Raising a 2-RDM bound without knowing the answer: 4 electrons in 5 orbitals of methylborane

Methylborane (CH₅B, SMILES CB). Bond lengths in Å: C–B 1.57; C–H5 1.09. We keep 4 electrons in 5 delocalized RHF/6-31G orbitals, named by their main parts, and freeze the other 12. Filled in the mean field: 1 = σ(C–B) + σ(C–H5), 2 = σ(C–B) − σ(C–H5). Empty: 3 = p(B), 4 = σ*(C–B) + σ*(C–H5), 5 = σ*(C–B) − σ*(C–H5).

H = Σ h_pq E_pq + ½ Σ (pq|rs)(E_pq E_rs − δ_qr E_ps), where E_pq = a_p†a_q + b_p†b_q, and a and b annihilate up and down electrons. Our bounds are for this finite model, defined by these rounded integrals, with h_pq = h_qp, (pq|rs) = (qp|rs) = (rs|pq) and all others zero. Repulsion integrals under 15 were replaced by their mean field. All energies are in millihartree.
h11 = −2253, h22 = −1959, h33 = −1152, h44 = −1225, h55 = −1186, h13 = −15, h14 = −248, h15 = 22, h24 = −60, h25 = −143, h45 = 40
(11|11) = 597, (11|22) = 516, (11|33) = 334, (11|44) = 526, (11|55) = 507, (22|22) = 517, (22|33) = 328, (22|44) = 472, (22|55) = 509, (33|33) = 478, (33|44) = 363, (33|55) = 308, (44|44) = 504, (44|55) = 470, (55|55) = 543
(12|12) = 127, (14|14) = 105, (15|15) = 50, (23|23) = 17, (24|24) = 56, (25|25) = 112, (34|34) = 24, (45|45) = 87
(11|14) = 98, (11|24) = 21, (11|25) = 31, (11|45) = −29, (22|14) = 53, (22|24) = 19, (22|25) = 51, (33|12) = 76, (33|14) = −20, (33|15) = −41, (33|24) = −63, (33|25) = −17, (33|35) = 15, (33|45) = 75, (44|12) = 25, (44|14) = 78, (44|25) = 27, (55|12) = −36, (55|14) = 55, (55|15) = 18, (55|24) = 38, (55|25) = 56, (55|45) = −42
(12|15) = −31, (12|23) = −15, (12|24) = −44, (12|25) = 22, (12|45) = 93, (13|34) = −15, (14|15) = −17, (14|25) = 73, (15|24) = 43, (15|25) = −26, (15|45) = −35, (23|34) = −16, (24|45) = −47, (25|45) = 22

We want a good lower bound on the energy E of the lowest singlet, and will compare with a trial state only at the end. The variational 2-RDM (two-electron reduced density matrix) lower bound, or bootstrap, is a semidefinite program. Its unknowns are the one- and two-body moments (expectation values), and it minimizes ⟨H⟩ under conditions that the true state meets. The moments that it finds, the minimizer, need not be those of any state. They can be taken real, and averaged over spin rotations. We start with the sum rules ⟨N⟩ = 4, ⟨E_pq N⟩ = 4⟨E_pq⟩ and ⟨S²⟩ = 0, and with ⟨O†O⟩ ≥ 0 for every O that removes two electrons (the P condition), adds two (Q) or moves one (G). At each step we try further conditions, going on to larger ones, up to a limit, if none gains much. We shortlist them by their results, and from that list keep the cheapest that gains at least two thirds as much as the best.

For orbital 1, say, α1 = a1†a1, β1 = b1†b1, α1′ = 1 − α1, n1 = E11, m1 = 2 − n1, S1 is its spin, and d1 projects on double occupation. Numbers are computed in floating point unless they are called proved. Proved bounds are rounded outwards. Unproved energies and gains can be off by 1 in their last digit, as we round them so that they add up. Working uses the printed numbers, an expectation value given without working uses the unrounded moments, and a 0 may be a small number rounded.

Step 1. P, Q and G give −5527.542. We show a few of the moments, rounded, in units of 10⁻⁴.
moment | meaning | minimizer
m2 | holes in orbital 2 | 172
n5 | electrons in orbital 5 | 170
m1 | holes in orbital 1 | 142
m2n5 | holes in orbital 2 times electrons in orbital 5 | 255
m1n4 | holes in orbital 1 times electrons in orbital 4 | 197
m1n5 | holes in orbital 1 times electrons in orbital 5 | 113
S1·S2 | spin correlation of orbital 1 and orbital 2 | −34
S4·S5 | spin correlation of orbital 4 and orbital 5 | −33
S1·S4 | spin correlation of orbital 1 and orbital 4 | −11
E52² | a pair from orbital 2 to orbital 5 | −1346
E41² | a pair from orbital 1 to orbital 4 | −1160
E41E52 | electrons from orbital 1 to orbital 4 and from orbital 2 to orbital 5 | −1005

Erdahl's T1 condition is ⟨O†O + OO†⟩ ≥ 0 for any sum O of products of three annihilators. The three-body terms cancel. T2 is like T1, but for products of a creator followed by two annihilators. The negative eigenvalues of the whole T1 matrix, over spin orbitals, add up to −85 in those units, with most weight on products of the orbitals 124 (11%), 145 (8%), 245 (8%) and 224 (8%). Those of T2 add up to −569, led by 5†24 (6%), 5†14 (5%), 2†15 (5%) and 2†14 (4%).

To find the numbered tests, we scan thousands of simple inequalities at the minimizer, and pick a few that it breaks, favouring short ones with a large estimated gain.

(1) This tests the amplitude for moving two electrons from orbitals 2 and 4 to orbitals 1 and 5 with the T1 operators u = a1b4a5, v = a2a4b4 and w = b1a4a5, writing (u,v) for ⟨u†v + vu†⟩.
(u,u) = ⟨α1β4α5 + α1′β4′α5′⟩ = ⟨½ m1 − ¼ m1n4 − ¼ m1n5 + ¼ n4n5 − ⅓ S1·S4 + ⅓ S1·S5 − ⅓ S4·S5⟩ = ½(142) − ¼(197) − ¼(113) + ¼(74) − ⅓(−11) + ⅓(7) − ⅓(−33) = 29
(v,v) = ⟨α2α4β4 + α2′α4′β4′⟩ = ⟨½ m2 + d4 − ½ m2n4⟩ = ½(172) + 45 − ½(112) = 75
(w,w) = ⟨β1α4α5 + β1′α4′α5′⟩ = ⟨½ m1 − ¼ m1n4 − ¼ m1n5 + ¼ n4n5 − ⅓ S1·S4 − ⅓ S1·S5 + ⅓ S4·S5⟩ = ½(142) − ¼(197) − ¼(113) + ¼(74) − ⅓(−11) − ⅓(7) + ⅓(−33) ≈ 2.3
(u,v) = ⟨−a1†a5†a4a2⟩ = ⟨−⅙ E12E54 + ⅙ E52E14⟩ = −⅙(−174) + ⅙(128) ≈ 50
(u,w) = ⟨−a1†b4†b1a4⟩ = ⟨⅔ S1·S4⟩ = ⅔(−11) ≈ −7.3
(v,w) = ⟨−a5†b1†b4a2⟩ = ⟨−⅙ E12E54 − ⅓ E52E14⟩ = −⅙(−174) − ⅓(128) ≈ −13.7
For O = 6u − 4v − w, (O,O) = 36(29) + 16(75) + 2.3 − 48(50) − 12(−7.3) + 8(−13.7) ≈ −176, which is impossible.

(2) This tests the amplitude for moving two electrons from orbitals 2 and 4 to orbitals 1 and 5 with the T2 operators u = b5†a1a5, v = b5†a2a4 and w = b3†a1a3.
(u,u) = ⟨α1α5β5′ + α1′α5′β5⟩ = ⟨½ n5 − d5 + ⅔ S1·S5⟩ = ½(170) − 60 + ⅔(7) ≈ 29.7
(v,v) = ⟨α2α4β5′ + α2′α4′β5⟩ = ⟨½ n4 − ¼ m2n4 + ¼ m2n5 − ¼ n4n5 + ⅓ S2·S4 + ⅓ S2·S5 + ⅓ S4·S5⟩ = ½(136) − ¼(112) + ¼(255) − ¼(74) + ⅓(9) + ⅓(−10) + ⅓(−33) ≈ 74
(w,w) = ⟨α1α3β3′ + α1′α3′β3⟩ = ⟨½ n3 − d3 + ⅔ S1·S3⟩ = ½(8) − 4 + ⅔(0) = 0
(u,v) = ⟨a1†a5†a4a2⟩ = ⟨⅙ E12E54 − ⅙ E52E14⟩ = ⅙(−174) − ⅙(128) ≈ −50
(u,w) = ⟨−a3†b5†b3a5⟩ = ⟨⅔ S3·S5⟩ = ⅔(−2) ≈ −1.3
(v,w) = 0
For O = 6u + 4v + 3w, (O,O) = 36(29.7) + 16(74) + 9(0) + 48(−50) + 36(−1.3) + 24(0) ≈ −194, which is impossible.

T2′ extends T2 by letting each of its two squares add its own single annihilators, on any of the same orbitals, to O. Braces limit O to some orbitals. Three sets in braces give the orbitals for each of O's three factors. Doublet or quartet limits O to that spin. We can ask that a few orbitals have a positive reduced density matrix, with only the electron numbers and spins that the other orbitals can complete. Its higher moments are new unknowns, shared with any other condition on those orbitals.
A condition's cost is its number of Lagrange multipliers: one for an equation or inequality, and r(r + 1)/2 for each spin block with r rows, which makes 1000 for P, Q and G. Its least eigenvalue is that of its matrix at the current minimizer, in the moments' units, with a row for each distinct product of operators. Its gain is the rise in the bound when we add it and solve again. A density matrix has a row for each allowed state. Higher moments are chosen to make the least eigenvalue as large as possible, even where kept conditions share them.
To search for good orbitals for a type of condition, we estimate the gains of many choices, solve with up to three of the most promising, and list the best. Other candidates may just take the orbitals of a numbered test. In all we solve with 22 conditions, and list 11.
condition | cost | least eigenvalue | gain
(2) alone | 1 | – | 0.291
(1) alone | 1 | – | 0.161
T1 on {1,2} | 3 | 9860 | 0.000
T1 on {1}{4,5}{4,5} | 11 | −4.1 | 0.038
density matrix of {3,5} | 15 | −0.22 | 0.005
T1 on {4}{1,2}{4,5} | 24 | −4.6 | 0.208
T1 on {1,4,5} | 37 | −4.2 | 0.039
quartet T1 | 55 | 0 | 0.000
T2′ on {3,5} | 81 | −0.88 | 0.005
quartet T2 on {2,4,5}†{2,5}{1,4,5} | 120 | −6.1 | 0.669
T1 on {1,4}{4,5}{1,2,5} | 130 | −6.0 | 0.523
We keep quartet T2 on {2,4,5}†{2,5}{1,4,5}, and the bound rises to −5526.873.

Step 2. From here on we mostly pick moments that have changed a lot, or that a test below depends on.
moment | meaning | last minimizer | minimizer
m1m2 | holes in orbital 1 times holes in orbital 2 | 86 | 68
m1n5 | holes in orbital 1 times electrons in orbital 5 | 113 | 88
S4·S5 | spin correlation of orbital 4 and orbital 5 | −33 | −38
E21² | a pair from orbital 1 to orbital 2 | 72 | 60
E41E51 | electrons from orbital 1 to orbital 4 and from orbital 1 to orbital 5 | 155 | 202

The negative eigenvalues of T1 add up to −22, led by 123 (19%), 124 (11%), 125 (9%) and 225 (8%). Those of T2 add up to −172, led by 4†13 (6%), 5†13 (5%), 5†14 (4%) and 2†14 (4%).

We solve with 19 conditions, and list 10.
condition | cost | least eigenvalue | gain
quartet T1 | 55 | 0 | 0.000
T1 on {1}{2,4,5}{1,2,4,5} | 84 | −1.1 | 0.019
T1 on {1,2,4,5} | 220 | −1.6 | 0.053
quartet T2 on {1,2,4,5} | 300 | −2.3 | 0.126
T2 on {1,2,4,5}†{1}{2,4,5} | 378 | −1.7 | 0.053
density matrix of {1,2,4,5} | 475 | −0.21 | 0.190
T2′ on {1,4,5} | 606 | −1.2 | 0.022
T2 on {1,2,4}†{1,2}{2,4,5} | 681 | −1.8 | 0.078
all of T1 | 875 | −2.4 | 0.136
quartet T2 | 1275 | −2.8 | 0.163
We keep the density matrix of {1,2,4,5}, and the bound rises to −5526.683.

Step 3.
moment | meaning | last minimizer | minimizer
n3 | electrons in p(B) | 8 | 5
m1m2 | holes in orbital 1 times holes in orbital 2 | 68 | 58
m1n3 | holes in orbital 1 times electrons in p(B) | 9 | 1
E42² | a pair from orbital 2 to orbital 4 | −663 | −696
E51² | a pair from orbital 1 to orbital 5 | −424 | −472

The negative eigenvalues of T1 add up to −2, led by 125 (17%), 134 (16%), 224 (15%) and 124 (9%). Those of T2 add up to −15, led by 3†23 (5%), 5†13 (5%), 3†25 (5%) and 3†35 (5%).

We solve with 9 conditions, and list 8.
condition | cost | least eigenvalue | gain
density matrices of {1,2,3}, {1,3,4}, {1,3,5} and {2,3,5} | 364 | −0.01 | 0.008
doublet T2 on {3,4,5}†{3,4}{1,2,3} | 561 | −0.05 | 0.000
all of T1 | 875 | −0.50 | 0.008
quartet T2 | 1275 | −0.40 | 0.010
T2 on {2,3,5}†{1,3,4,5}{2,3,4,5} | 2880 | −0.26 | 0.005
T2 on {1,3,4,5}†{2,3,4,5}{1,2,3,4,5} | 5476 | −0.36 | 0.008
doublet T2 | 7875 | −0.50 | 0.020
all of T2 | 9150 | −0.50 | 0.020
We keep doublet T2, and the bound rises to −5526.663.

We stop here, as the conditions' gains have become small next to their total so far.

How much is still missing? The bound has risen by 0.879, while the sum of T2's negative eigenvalues, in units of 10⁻⁴, has gone from −569 to 0. But that sum can't see what T2 itself misses, so a small one doesn't mean a small gap. To know, we need an upper bound.
A configuration lists the number of electrons in each orbital. The upper bound comes from a trial state, here the lowest singlet eigenvector, at −5526.663. Its main configurations, with their weights rounded down, are 22000 98.4%, 11011 0.51%, 20002 0.43%, 02020 0.28%, 20020 0.12%, 02002 0.05%. So the gap was 0.879 and is now 0.000, with 100% of it closed.

These three additions cost 8470. Leaving out each addition in turn would lose 0.000, 0.003 and 0.020. So quartet T2 on {2,4,5}†{2,5}{1,4,5} could now be dropped. For comparison, P, Q and G would leave 0.086 with all of T1 at a cost of 875, or 0.003 with all of T2′ at a cost of 10455.

For the conditions that we kept, the Lagrange multipliers write H as a constant plus terms with nonnegative expectation values (a sum-of-squares certificate, too long to print). Rounding them and the trial state, checking in exact arithmetic and rounding the result outwards proves −5526.664 ≤ E ≤ −5526.662.